Onsager's lower bound for the radium atom

The radium atom has 88 electrons and a fixed nucleus, with H = Σᵢ(−½∇ᵢ² − 88/rᵢ) + W (continuum, nonrelativistic, atomic units), where W sums 1/rᵢⱼ over 3828 pairs. Bound its lowest energy E by replacing W with a one-electron potential.

Bounds are rounded outwards (lower ones down, upper ones up). Gaps and percentages come from the printed numbers.

The Hartree–Fock determinant [Rn] 7s² ¹S gives E ≤ −23094. Its repulsion, 8642, is a spherical Hartree energy of 9043 less X = 401 for exchange and self-interaction. Dropping W leaves hydrogenic shells with 2, 8, 18, 32 and 28 electrons, so E ≥ −88²(2/2 + 8/8 + 18/18 + 32/32 + 28/50) ≥ −35313.

Smear each electron into a unit cloud ∝ exp(−|x − xᵢ|²/s²). By Newton's theorem two clouds repel by at most 1/rᵢⱼ, and the 88 clouds minus any screening charge σ have positive Coulomb energy, a square that we drop. If σ is a sum of Gaussians with charges q and radii a,

W ≥ Σᵢu(rᵢ) − D,  u(r) = Σq erf(r/√(a² + s²))/r − 1/(√(2π)s),  D = ΣΣqq′/√(π(a² + a′²)).

The electrons are now independent, so E is at least the sum of the 88 lowest levels of −½∇² − 88/r + u, less D. One Gaussian, with q = 66.1, a = 0.23 and s = 0.062, makes u = 66.1 erf(r/√0.056744)/r − 1/(0.062√(2π)) and D = 66.1²/(0.23√(2π)) ≤ 7578.54. Sturm counts bound the levels from below, per electron: 1s² −3566.04, 2s² −670.95, 2p⁶ −668.26, 3s² −167.19, 3p⁶ −162.28, 3d¹⁰ −151.83, 4s² −48.80, 4p⁶ −44.88, 4d¹⁰ −36.53, 5s² −26.79, 5p⁶ −25.28, 4f¹⁴ −23.59, 5d¹⁰ −22.31, 6s² −18.56, 6p⁶ −17.83, 5f² −17.68, so E ≥ −16980.16 − 7578.54 ≥ −24559.

Mean radii run from 0.017 to 5.6, so let each electron take, at each r, the allowed s that makes u largest. Each row refits the parameters (the first four rows start from the later ones), and its gap is measured from −23094.

Gaussians in σ | total charge | allowed widths | E ≥ | gap | gap/X | seconds
1 | 66.1 | 0.062 | −24559 | 1465 | 3.65 | 0.5
6 | 87.09 | 0.047 | −23980 | 886 | 2.21 | 0.5
5 | 87.2 | 0.028, 0.1 | −23660 | 566 | 1.41 | 0.7
6 | 87.1 | 0.021, 0.054, 0.16 | −23579 | 485 | 1.21 | 0.8
1 | 64.6 | all | −24285 | 1191 | 2.97 | 0.4
2 | 77.1 | all | −23597 | 503 | 1.25 | 0.5
3 | 83.6 | all | −23507 | 413 | 1.03 | 1
4 | 85.8 | all | −23487 | 393 | 0.980 | 2
5 | 86.3 | all | −23484 | 390 | 0.973 | 2
6 | 87.8 | all | −23483 | 389 | 0.970 | 2

Of the first row's gap, more Gaussians alone remove 40%, free widths alone 19%, and both 73%.

With the single width 0.047, (q, a) = (0.79, 0.045), (5.1, 0.058), (14.8, 0.11), (32.2, 0.28), (23.7, 0.71), (10.5, 2) gives D ≤ 8532.26 and, per electron, the lower bounds 1s² −3482.17, 2s² −614.29, 2p⁶ −604.45, 3s² −154.25, 3p⁶ −146.09, 3d¹⁰ −127.54, 4s² −42.39, 4p⁶ −38.32, 4d¹⁰ −29.90, 4f¹⁴ −17.72, 5s² −14.92, 5p⁶ −13.39, 5d¹⁰ −10.66, 6s² −9.25, 6p⁶ −8.88, 7s² −8.59, so E ≥ −15447.58 − 8532.26 ≥ −23980.

The last row's (q, a) = (1.6, 0.016), (5.3, 0.045), (14.7, 0.11), (32.8, 0.29), (22.1, 0.71), (11.3, 1.8) gives D ≤ 9031.00 (the unrounded sum of self-energies near 63.8, 249, 784, 1480, 274, 28.3 and cross terms near 200, 239, 204, 56.2, 11.3, 740, 668, 186, 37.5, 1754, 510, 104, 1066, 229, 146). At a few radii, with one term for each Gaussian and the smeared electron's self-energy last, adding the terms as rounded:

r | best s | u(r) | screened charge 88 − ru
0.01 | 0.012 | 83 + 126 + 149 + 127 + 35 + 7 − 33 = 494 | 83.1
0.03 | 0.017 | 50 + 110 + 145 + 127 + 35 + 7 − 23 = 451 | 74.5
0.1 | 0.037 | 16.0 + 52.2 + 114.2 + 121.8 + 34.8 + 7.1 − 10.8 = 335.3 | 54.5
0.3 | 0.086 | 5.3 + 17.7 + 48.9 + 91.8 + 32.9 + 7.0 − 4.6 = 199.0 | 28.3
1 | 0.31 | 1.60 + 5.30 + 14.70 + 32.77 + 20.60 + 6.34 − 1.29 = 80.02 | 8.0
3 | 1.1 | 0.53 + 1.77 + 4.90 + 10.93 + 7.36 + 3.60 − 0.36 = 28.73 | 1.8
10 | 4.2 | 0.160 + 0.530 + 1.469 + 3.277 + 2.208 + 1.128 − 0.095 = 8.677 | 1.2

Its lowest levels, beside those of the bare nucleus:

subshell | electrons | −88²/2n² | level ≥ | running sum
1s | 2 | −3872 | −3392.41 | −6784.82
2s | 2 | −968 | −586.61 | −7958.04
2p | 6 | −968 | −568.33 | −11368.02
3s | 2 | −430 | −146.54 | −11661.10
3p | 6 | −430 | −137.32 | −12485.02
3d | 10 | −430 | −119.61 | −13681.12
4s | 2 | −242 | −36.18 | −13753.48
4p | 6 | −242 | −31.92 | −13945.00
4d | 10 | −242 | −23.85 | −14183.50
4f | 14 | −242 | −12.68 | −14361.02
5s | 2 | −155 | −7.66 | −14376.34
5p | 6 | −155 | −6.04 | −14412.58
5d | 10 | −155 | −3.21 | −14444.68
6s | 2 | −108 | −1.16 | −14447.00
6p | 6 | −108 | −0.72 | −14451.32
7s | 2 | −79.0 | −0.20 | −14451.72

So E ≥ −14451.72 − 9031.00 ≥ −23483, and the gap of 389 is 1.7% of the upper bound's size and 4.5% of the repulsion. Deleting each Gaussian in turn, without refitting, costs 66, 361, 1310, 2312, 413 and 36.

Evaluating each step in the determinant splits the gap (uncertified):

source | first row | last row
smearing | 590 | 168
square: clouds about their mean | 326 | 216
square: that mean minus σ | 415 | 2
the rest: orbital relaxation, mesh and rounding | 134 | 3

The hole energy, u minus the potential of σ, stands in for exchange. Per electron:

orbital | ⟨r⟩ | s there | exchange | hole energy | ratio
1s | 0.017 | 0.013 | −31.0 | −47.3 | 1.5
2s | 0.072 | 0.029 | −12.9 | −22.4 | 1.7
2p | 0.061 | 0.026 | −12.8 | −24.9 | 1.9
3s | 0.18 | 0.057 | −6.60 | −12.0 | 1.8
3p | 0.17 | 0.054 | −6.47 | −12.6 | 1.9
3d | 0.15 | 0.049 | −6.32 | −13.3 | 2.1
4s | 0.39 | 0.11 | −3.56 | −6.44 | 1.8
4p | 0.39 | 0.11 | −3.41 | −6.51 | 1.9
4d | 0.39 | 0.11 | −3.13 | −6.46 | 2.1
4f | 0.38 | 0.11 | −2.68 | −6.25 | 2.3
5s | 0.82 | 0.25 | −1.52 | −2.94 | 1.9
5p | 0.86 | 0.26 | −1.37 | −2.81 | 2.1
5d | 0.98 | 0.30 | −1.03 | −2.44 | 2.4
6s | 1.9 | 0.66 | −0.505 | −1.10 | 2.2
6p | 2.2 | 0.78 | −0.388 | −0.946 | 2.4
7s | 5.6 | 2.3 | −0.0968 | −0.270 | 2.8

Summed over the determinant's electrons, hole energies overshoot exchange by 33, 92, 117, 108, 26, 4.5 and 0.35 in shells n = 1, 2, 3, 4, 5, 6 and 7. The Thomas–Fermi energy −0.768745 × 88^(7/3) = −26479 is provably too low, and with Scott's term 88²/2 it becomes −22607, which is provably too high. The gap is 2611 times the 7s orbital's binding energy, 0.149, far too coarse for ionization energies.